Lowest level of a hexomino with attractive walls

A · B C
D E F ·

In the union of these 6 unit squares, a particle has the energy ∫|∇ψ|² + ∮αψ², so that ∂ψ/∂n + αψ = 0 on the boundary. Here α = −1.5 on every wall. Bound the lowest eigenvalue λ, in the continuum. Also bound s = ∫ψ² over the walls with α = −1.5, for the normalized ground state.

Bounds are rounded outwards (lower ones down, upper ones up). Gaps and the bounds on s come from the printed numbers.

A constant ψ gives λ ≤ (−1.5×14)/6 = −7/2. Along a straight run of squares, the energy per unit probability is at least the lowest level of an interval with the same length and end coefficients.

direction | runs | length | α at the ends | level ≥
along x | A | 1 | −1.5, −1.5 | −3.922
along x | BC | 2 | −1.5, −1.5 | −2.631
along x | DEF | 3 | −1.5, −1.5 | −2.344
along y | AD, BF | 2 | −1.5, −1.5 | −2.631
along y | C, E | 1 | −1.5, −1.5 | −3.922

No square's two runs are cheaper than A's, so slicing gives λ ≥ −6.553.

From above, try a piecewise bilinear ψ with these corner values:

14 14  7  5 20
 4  2  1  3 20
 5  1  1  3  ·

Summed over A to F, ∫|∇ψ|² = (736 + 112 + 1546 + 58 + 4 + 24)/6 = 1240/3 and ∫ψ² = (2968 + 628 + 5956 + 352 + 58 + 156)/36 = 5059/18. The integral of ψ² is 3586/3 where α = −1.5. So λ ≤ −24834/5059 ≤ −4.908.

Hersch's method gives each shared edge its own number p, and adds p∫ψ² over that edge to the energy on one side and −p∫ψ² on the other, which changes nothing in total. Each square then separates into intervals with these Robin coefficients at their ends (α at walls), and λ is at least the lowest square's level. The table gives each interval's two coefficients and its ground state, with rounded constants and coordinates measured within the square, and adds up the exact levels, each rounded down.

square | x ends: ground state | y ends: ground state | level ≥
A | (−1.5, −1.5): cosh(1.98x − 0.99) | (1.4, −1.5): cosh(1.51y + 1.7) | −3.922 − 2.267 = −6.189
B | (−1.5, −1.4): cosh(1.94(1−x) − 0.91) | (1.3, −1.5): cosh(1.51y + 1.3) | −3.763 − 2.284 = −6.047
C | (1.4, −1.5): cosh(1.51x + 1.7) | (−1.5, −1.5): cosh(1.98y − 0.99) | −2.267 − 3.922 = −6.189
D | (−1.5, 1.3): cosh(1.51(1−x) + 1.3) | (−1.5, −1.4): cosh(1.94(1−y) − 0.91) | −2.284 − 3.763 = −6.047
E | (−1.3, −0.2): cosh(1.49(1−x) − 0.14) | (−1.5, −1.5): cosh(1.98y − 0.99) | −2.211 − 3.922 = −6.133
F | (0.2, −1.5): cosh(1.60x + 0.13) | (−1.5, −1.3): cosh(1.90(1−y) − 0.84) | −2.556 − 3.620 = −6.176

Hence λ ≥ −6.189, set by A and C. Subdividing tightens this. Each row below uses the optimal p on its grid for the lower bound, and Rayleigh–Ritz with piecewise biquadratic functions for the upper one. Graded parts grow as 1:3:5:… from both ends.

parts per side | numbers p | functions | lower | upper | gap/(−upper) | time
1 | 5 | 39 | −6.175 | −6.111 | 1.0% | 6 ms
2 equal | 34 | 125 | −6.150 | −6.129 | 0.34% | 10 ms
4 graded | 164 | 441 | −6.1392 | −6.1339 | 0.086% | 20 ms
8 graded | 712 | 1649 | −6.1360 | −6.1346 | 0.023% | 60 ms
16 graded | 2960 | 6369 | −6.13511 | −6.13477 | 0.0055% | 0.3 s

If α = −1.5 is changed to β, the old ground state shows that the new level is at most −6.13477 + (β + 1.5)s.

β | lower | upper | hence
−2.25 | −11.838 | −11.837 | s ≤ 7.61
−1.65 | −7.1248 | −7.1242 | s ≤ 6.61
−1.35 | −5.2201 | −5.2194 | s ≥ 6.09
−0.75 | −2.2869 | −2.2865 | s ≥ 5.13

The best biquadratic trial state has s = 6.35, with 23.2% along the top of A, 22.4% along the right of C, 14.4% along the left of AD, 13.9% along the top of BC and 26.1% along the other six.